Ground-space overlaps and the gap of a qutrit chain with a matrix-product ground state

On an infinite chain with the states |0⟩, |1⟩, |2⟩, Ω has amplitudes ⋯A(s₁)A(s₂)⋯, where
A(0) = [[2,1], [−1,1]]
A(1) = [[1,−1], [−1,−2]]
A(2) = [[1,2], [2,−1]]
In H = Σhᵢ, each h projects 2 adjacent sites on the kernel of their density matrix in Ω. Bound the bulk gap Δ.

All bounds are rounded outwards (lower ones down, upper ones up). Percentages come from the printed bounds.

The entries of A(s₁)A(s₂) give the 2-site states that occur in Ω:
(1,1): 3|00⟩ + |01⟩ + 4|02⟩ + 3|10⟩ + 2|11⟩ − |12⟩ − |21⟩ + 5|22⟩
(1,2): 3|00⟩ − 4|01⟩ + 3|02⟩ + |11⟩ + 3|12⟩ + 3|20⟩ − 5|21⟩
(2,1): −3|00⟩ − 2|01⟩ + |02⟩ + |11⟩ − 5|12⟩ + 5|20⟩ + 3|21⟩
(2,2): −|01⟩ − 3|02⟩ − 3|10⟩ + 5|11⟩ + |20⟩ + 5|22⟩
They span 4 of 9 dimensions. Products of length 2 span all 2×2 matrices and 3 sites have exactly 4 zero-energy states. So on any longer stretch those differ only by their end indices, and Ω is the infinite chain's only one.

Lower bounds. Let εₘ be the least nonzero level of m consecutive terms with open ends. Terms more than 1 apart commute, so their products are ≥ 0, and ‖h‖ ≤ 1. Squaring the block and adding its translates, as Knabe did, then gives Δ ≥ (mεₘ − 1)/(m − 1). Gosset and Mozgunov's weights j(m + 1 − j) on the terms give (35/32)(ε₅ − 1/7) at m = 5. A semidefinite program also finds a γ for which H² − γH splits into positive m-term pieces and positive distant products, so Δ ≥ γ.
m | largest matrix | εₘ ≥ | Knabe | Gosset–Mozgunov | unknowns in the program | γ | seconds
2 | 27 | 0.3069 | none | none | 15 | fails (≈ −0.090) | 0.01
3 | 81 | 0.3074 | none | 0.0102 | 276 | 0.224 | 0.1
4 | 243 | 0.3008 | 0.0677 | 3/25 | 3003 | 0.2387 | 8
5 | 729 | 0.2871 | 0.108 | 0.157 | – | not run | 0.5

The transfer map E(X) = ΣA(s)XA(s)ᵀ is [[6,3,3,6], [−1,−1,4,1], [−1,4,−1,1], [6,−1,−1,6]] on X₁₁,X₁₂,X₂₁,X₂₂. From (x + 5)(x − 12)(x² − 3x + 8) = 0 its top eigenvalue is λ = 12, with left eigenvector L = [[14,3], [3,15]] and right R = diag(1, 1). The next in modulus is −5, so the correlation length is 1.14.

Inner products of n-site ground states are entries of Eⁿ:
E²: [[66,21,21,78], [−3,13,−12,3], [−3,−12,13,3], [74,9,9,70]]
E³: [[822,183,183,906], [−1,−73,52,1], [−1,52,−73,1], [846,179,179,882]]
E⁴: [[10002,2109,2109,10734], [21,277,−348,−21], [21,−348,277,−21], [10010,2193,2193,10726]]
They fix δ = ‖G_XY G_YZ − G_XYZ‖, where G projects on the zero-energy states of adjacent stretches X, Y, Z. Following Fannes, Nachtergaele and Werner, cover the chain by blocks XY of m terms, s = |X| = |Z| sites apart. Each is at least εₘ(1 − G), and those projectors add up to an operator with gap at least 1 − 2δ. Averaging over the s placements gives Δ ≥ (s/m)εₘ(1 − 2δ):
2+1+2 sites: δ ≤ 0.528, no bound
2+2+2 sites: δ ≤ 0.186, Δ ≥ (2/3)·0.3074·0.628 ≥ 0.128
3+2+3 sites: δ ≤ 0.184, Δ ≥ (3/4)·0.3008·0.632 ≥ 0.142
3+3+3 sites: δ ≤ 0.0732, Δ ≥ (3/5)·0.2871·0.8536 ≥ 0.147
Nachtergaele's martingale method instead sorts an excitation by the leftmost site Z at which it leaves the ground space. If YZ has n sites and m terms, X is infinite and δ√n < 1, then Δ ≥ εₘ(1 − δ√n)²/m:
∞+2+1 sites: δ ≤ 0.19, δ√3 ≤ 0.33, Δ ≥ 0.3069·0.67²/2 ≥ 0.0688
∞+3+1 sites: δ ≤ 0.0689, δ√4 ≤ 0.138, Δ ≥ 0.3074·0.862²/3 ≥ 0.0761
∞+4+1 sites: δ ≤ 0.0289, δ√5 ≤ 0.065, Δ ≥ 0.3008·0.935²/4 ≥ 0.0657
∞+5+1 sites: δ ≤ 0.0119, δ√6 ≤ 0.03, Δ ≥ 0.2871·0.97²/5 ≥ 0.0540

One site has density matrix [[94,−19,23], [−19,109,−20], [23,−20,145]]/348. A single mode Σₓe^(ikx)(Oₓ − ⟨O⟩)Ω is orthogonal to Ω, so Δ is at most its energy f/S, where f and S are the Fourier sums over all x of ⟨O₀†HOₓ⟩ and of the connected Cₓ = ⟨O₀†Oₓ⟩. Cₓ and S come from unrounded values:
O | ⟨O⟩ | C₀, C₁, C₂ | f | k | S | Δ ≤
|0⟩⟨0| | 47/174 | 0.197, 0.00678, −0.00368 | 0.285 − 0.0467 cos k | 0 | 0.201 | 1.19
|0⟩⟨1| | −19/348 | 0.310, 0.0222, −0.0192 | 0.3947 + 0.03524 cos k | π/3 | 0.3654 | 1.13
|0⟩⟨2| | 23/348 | 0.412, 0.0430, −0.00285 | 0.4746 + 0.05685 cos k | π/3 | 0.4660 | 1.08
|1⟩⟨0| | −19/348 | 0.267, 0.0222, −0.0192 | 0.339 + 0.0469 cos k | π/2 | 0.305 | 1.12
|1⟩⟨1| | 109/348 | 0.215, 0.0221, −98/22707 | 0.3290 + 0.04823 cos k | π/3 | 0.2466 | 1.44
|1⟩⟨2| | −5/87 | 0.413, −0.103, 127/2523 | 0.497 − 0.0453 cos k | π | 0.788 | 0.689
|2⟩⟨0| | 23/348 | 0.266, 0.0430, −0.00285 | 0.2440 + 0.03971 cos k | π/3 | 0.3195 | 0.826
|2⟩⟨1| | −5/87 | 0.310, −0.103, 127/2523 | 0.262 − 0.0190 cos k | π | 0.684 | 0.411
|2⟩⟨2| | 5/12 | 35/144, 0, 0 | 0.363 + 0.00256 cos k | π | 35/144 | 1.49
Optimizing a plane wave of one tensor that replaces the A's on 1, 2, 3, 4, 5 sites (8, 24, 72, 216, 648 parameters, 2 s) gives Δ ≤ 0.255, 0.2405, 0.2400, 0.2399, 0.2399 at k = π.

So 0.2387 ≤ Δ ≤ 0.2399, a width of 0.50% of the upper bound. Overlapping blocks reach 61% of the upper bound, and the martingale method 32%.